A one-dimensional cluster A₂BC with contact forces

The real line holds two bosons A of mass 5, one particle B of mass 1 and a fixed centre C. H = Σpᵢ²/2mᵢ + Σgᵢⱼδ(xᵢ − xⱼ) over six pairs (ħ = 1), where g(AA) = −4, g(AB) = −2, g(AC) = −1 and g(BC) = −1. Is A₂BC stable, and where is the bottom E of its spectrum?

Decimal bounds, including those on the margin of stability, are rounded outwards (lower ones down, upper ones up). Percentages come from the printed bounds.

A pair of reduced mass μ has the cusp exp(−κ|x|), with κ = −μg: κ(AA) = 4 × 5/2 = 10, κ(AB) = 2 × 5/6 = 5/3, κ(AC) = 1 × 5 = 5 and κ(BC) = 1 × 1 = 1. So A₂ is bound at −½ × 10 × 4 = −20, AB is bound at −½ × 5/3 × 2 = −5/3, AC is bound at −½ × 5 × 1 = −5/2 and BC is bound at −½ × 1 × 1 = −1/2.

Share each particle's kinetic energy equally among its attractive pairs (three for A, three for B), which then have reduced masses μ(AA) = 15/2, μ(AB) = 5/2, μ(AC) = 15 and μ(BC) = 3. That gives E ≥ −Σμg²/2 = −173/2 = −86.5000.

Barta: E is at least the least Hψ/ψ of any positive ψ. The product ψ of the six cusps cancels every δ, and decays in each gap at the rate a = Σκ of the pairs spanning it. With vᵢ = −∂ᵢ ln ψ/mᵢ, the six orderings up to reflection have
ordering | a | v | Hψ/ψ = −Σ½mv² | probability, rounded to sum to 1
AABC | 50/3, 40/3, 11 | −10/3, 2/3, 7/3, 0 | −250/9 − 10/9 − 49/18 = −569/18 | 0.1041
AACB | 50/3, 40/3, 13/3 | −10/3, 2/3, 0, 13/3 | −250/9 − 10/9 − 169/18 = −689/18 | 0.2641
ABAC | 50/3, 53/3, 11 | −10/3, −1, 4/3, 0 | −250/9 − 1/2 − 40/9 = −589/18 | 0.0785
ABCA | 50/3, 53/3, 50/3 | −10/3, −1, 0, 10/3 | −250/9 − 1/2 − 250/9 = −1009/18 | 0.0518
ACAB | 50/3, 53/3, 13/3 | −10/3, 0, 8/3, 13/3 | −250/9 − 160/9 − 169/18 = −989/18 | 0.1994
BAAC | 13/3, 53/3, 11 | −13/3, −8/3, 4/3, 0 | −169/18 − 160/9 − 40/9 = −569/18 | 0.3021
The least value, in ABCA, proves E ≥ −1009/18 ≥ −56.0556. The probabilities go as 1/Πa, and averaging with their unrounded values gives E ≤ −39.3781.

The v need not be a gradient. Squaring ∂ᵢ + mᵢvᵢ proves E ≥ −max Σ½mv² whenever the separation speeds of two neighbours, before and after their exchange, add up to at least −2g: 8 for AA, 4 for AB, 2 for AC and 2 for BC. The centre C keeps v = 0. The optimum rounds to this, with v reversed and negated in mirror images.
ordering | v | Σ½mv²
AABC | −3.97, 0.03, 1.82, 0 | 41.0607
AACB | −3.65, 0.35, 0, 3.82 | 40.9087
ABAC | −3.94, −1.64, 0.57, 0 | 40.96605
ABCA | −3.1, −1, 0, 2.57 | 41.03725
ACAB | −2.7, 0, 2.35, 4.25 | 41.0625
BAAC | −5, −3.3, 0.7, 0 | 40.95
In ACAB, for instance, AC has 2.7 − 0.7 = 2 with CAAB, CA has 2.35 − 0.35 = 2 with AACB and AB has 1.9 + 2.1 = 4 with ACBA. Hence E ≥ −41.0625.

For an upper bound, let the rate in a gap depend freely on the two groups that it separates: a = 16.8 for A–ABC, 4.3 for B–A₂C, 14.3 for C–A₂B, 15.7 for A₂–BC and 18.2 for AB–AC.
ordering | probability | v | Σ½mv² | contacts Σga
AABC | 0.0822 | −3.36, 0.22, 1.4, 0 | 29.33 | −67.2 − 31.4 − 14.3 = −112.9
AACB | 0.2735 | −3.36, 0.22, 0, 4.3 | 37.59 | −67.2 − 15.7 − 4.3 = −87.2
ABAC | 0.0709 | −3.36, −1.4, 0.78, 0 | 30.73 | −33.6 − 36.4 − 14.3 = −84.3
ABCA | 0.0604 | −3.36, −1.4, 0, 3.36 | 57.43 | −33.6 − 18.2 − 16.8 = −68.6
ACAB | 0.2359 | −3.36, 0, 2.78, 4.3 | 56.79 | −16.8 − 18.2 − 8.6 = −43.6
BAAC | 0.2771 | −4.3, −2.78, 0.78, 0 | 30.09 | −8.6 − 72.8 − 14.3 = −95.7
The unrounded entries give E ≤ −39.9844, and sums of 3, 8 and 24 such functions, with identical particles told apart and then symmetrized, give −40.1604, −40.3597 and −40.4801 (1.4 s).

Against E ≤ −40.4801, relative gaps are 114% for shared kinetic energy, 38% for Barta and 1.3% for the unrounded v, whose bound is −40.9862 (20 ms). Uncertified, the optimum's multipliers (and the trial state) give probability 0.285 (0.279) to AACB, 0.295 (0.263) to ACAB and 0.221 (0.251) to BAAC, the trial state's three likeliest orderings, while ⟨δ⟩ is 11.18 (11.10) for AA, 3.56 (3.52) for AB, 9.74 (9.45) for AC and 3.51 (3.47) for BC.

The same bound on the fragments gives thresholds of at least −31.2500 for B + A₂C, at least −26.2519 for C + A₂B, −41/2 for A₂ + BC, at least −6.1013 for A + ABC and −25/6 for AB + AC. So A₂BC is stable, by at least 9.2301, or about 23% of |E|.